Local energies for the quantum dimer model on a graph of ten sites and 18 bonds

The bonds ⟨ij⟩ are 1–2, 1–3, 2–3, 2–4, 2–5, 3–5, 3–6, 4–5, 4–7, 5–6, 5–7, 5–8, 6–8, 6–9, 6–10, 7–8, 8–10, 9–10. The states are the coverings of all sites by disjoint bonds. Each way of re-pairing two dimers has amplitude −t, and adds v to the energy of the covering that allows it. Enclose the lowest eigenvalue E₀ for
  (a) t = 1; v = −1
  (b) t = 1; v = −4

Bounds are rounded outwards (lower ones down, upper ones up). Percentages come from the rounded numbers as printed.

(a) No off-diagonal element is positive, so by Perron–Frobenius some ground state is nonnegative and has every symmetry. The amplitudes are ψ₁ on [1–2 3–5 4–7 6–8 9–10], ψ₂ on [1–2 3–5 4–7 6–9 8–10], ψ₃ on [1–2 3–6 4–5 7–8 9–10], ψ₄ on [1–2 3–6 4–7 5–8 9–10], ψ₅ on [1–3 2–4 5–6 7–8 9–10], ψ₆ on [1–3 2–4 5–7 6–8 9–10], ψ₇ on [1–3 2–4 5–7 6–9 8–10], ψ₈ on [1–3 2–5 4–7 6–8 9–10], ψ₉ on [1–3 2–5 4–7 6–9 8–10]. On the amplitudes, H acts as
  (Hψ)₁ = −3ψ₁ − ψ₂ − ψ₄ − ψ₈
  (Hψ)₂ = −ψ₁ − 2ψ₂ − ψ₉
  (Hψ)₃ = −ψ₃ − ψ₄
  (Hψ)₄ = −ψ₁ − ψ₃ − 2ψ₄
  (Hψ)₅ = −ψ₅ − ψ₆
  (Hψ)₆ = −ψ₅ − 3ψ₆ − ψ₇ − ψ₈
  (Hψ)₇ = −ψ₆ − 2ψ₇ − ψ₉
  (Hψ)₈ = −ψ₁ − ψ₆ − 3ψ₈ − ψ₉
  (Hψ)₉ = −ψ₂ − ψ₇ − ψ₈ − 3ψ₉
The row sums are −6, −4, −2, −4, −2, −6, −4, −6, −6, so E₀ ≥ −6 (Gershgorin).

For any positive ψ, the lowest level is a weighted average of the entry-by-entry ratios Hψ/ψ, as the overlap of ψ with that nonnegative ground state shows. So the least ratio is a lower bound (Barta), while ⟨H⟩ is an upper bound. ψ = (5, 3, 1, 2, 1, 4, 3, 6, 5) gives Hψ = (−26, −16, −3, −10, −5, −22, −15, −32, −27), with ratios of about −5.2, −5.33, −3, −5, −5, −5.5, −5, −5.33, −5.4. The least gives E₀ ≥ −11/2 = −5.5, and ⟨H⟩ = (−130 − 48 − 3 − 20 − 5 − 88 − 45 − 192 − 135)/(25 + 9 + 1 + 4 + 1 + 16 + 9 + 36 + 25) = −37/7 ≤ −5.2857.

ψ = (14, 9, 2, 5, 4, 14, 9, 19, 16) gives Hψ = (−75, −48, −7, −26, −18, −74, −48, −101, −85), with ratios of about −5.36, −5.33, −3.5, −5.2, −4.5, −5.29, −5.33, −5.32, −5.31. The least gives E₀ ≥ −75/14 ≥ −5.3572, and ⟨H⟩ = (−1050 − 432 − 14 − 130 − 72 − 1036 − 432 − 1919 − 1360)/(196 + 81 + 4 + 25 + 16 + 196 + 81 + 361 + 256) = −6445/1216 ≤ −5.3001.

Hence −5.3572 ≤ E₀ ≤ −5.3001, a gap of 2.5% of the trial energy's depth below the best unsymmetrized configuration (at −3). Numerically (uncertified) E₀ ≈ −5.3057, so the lower bound has 90% of the slack.

(b) Now
  (Hψ)₁ = −12ψ₁ − ψ₂ − ψ₄ − ψ₈
  (Hψ)₂ = −ψ₁ − 8ψ₂ − ψ₉
  (Hψ)₃ = −4ψ₃ − ψ₄
  (Hψ)₄ = −ψ₁ − ψ₃ − 8ψ₄
  (Hψ)₅ = −4ψ₅ − ψ₆
  (Hψ)₆ = −ψ₅ − 12ψ₆ − ψ₇ − ψ₈
  (Hψ)₇ = −ψ₆ − 8ψ₇ − ψ₉
  (Hψ)₈ = −ψ₁ − ψ₆ − 12ψ₈ − ψ₉
  (Hψ)₉ = −ψ₂ − ψ₇ − ψ₈ − 12ψ₉
The row sums are −15, −10, −5, −10, −5, −15, −10, −15, −15, so E₀ ≥ −15.

ψ = (3, 1, 1, 1, 1, 3, 1, 4, 3) gives Hψ = (−42, −14, −5, −12, −7, −42, −14, −57, −42), with ratios −14, −14, −5, −12, −7, −14, −14, −14.25, −14. The least gives E₀ ≥ −57/4 = −14.25, and ⟨H⟩ = (−126 − 14 − 5 − 12 − 7 − 126 − 14 − 228 − 126)/(9 + 1 + 1 + 1 + 1 + 9 + 1 + 16 + 9) = −329/24 ≤ −13.7083.

ψ = (11, 4, 1, 2, 2, 11, 4, 17, 12) gives Hψ = (−155, −55, −6, −28, −19, −155, −55, −238, −169), with ratios of about −14.09, −13.75, −6, −14, −9.5, −14.09, −13.75, −14, −14.08. The least gives E₀ ≥ −155/11 ≥ −14.0910, and ⟨H⟩ = (−1705 − 220 − 6 − 56 − 38 − 1705 − 220 − 4046 − 2028)/(121 + 16 + 1 + 4 + 4 + 121 + 16 + 289 + 144) = −14.

Hence −14.0910 ≤ E₀ ≤ −14, a gap of 4.6% of the trial energy's depth below the best unsymmetrized configuration (at −12). Numerically E₀ ≈ −14.0215, so the lower bound has 76% of the slack.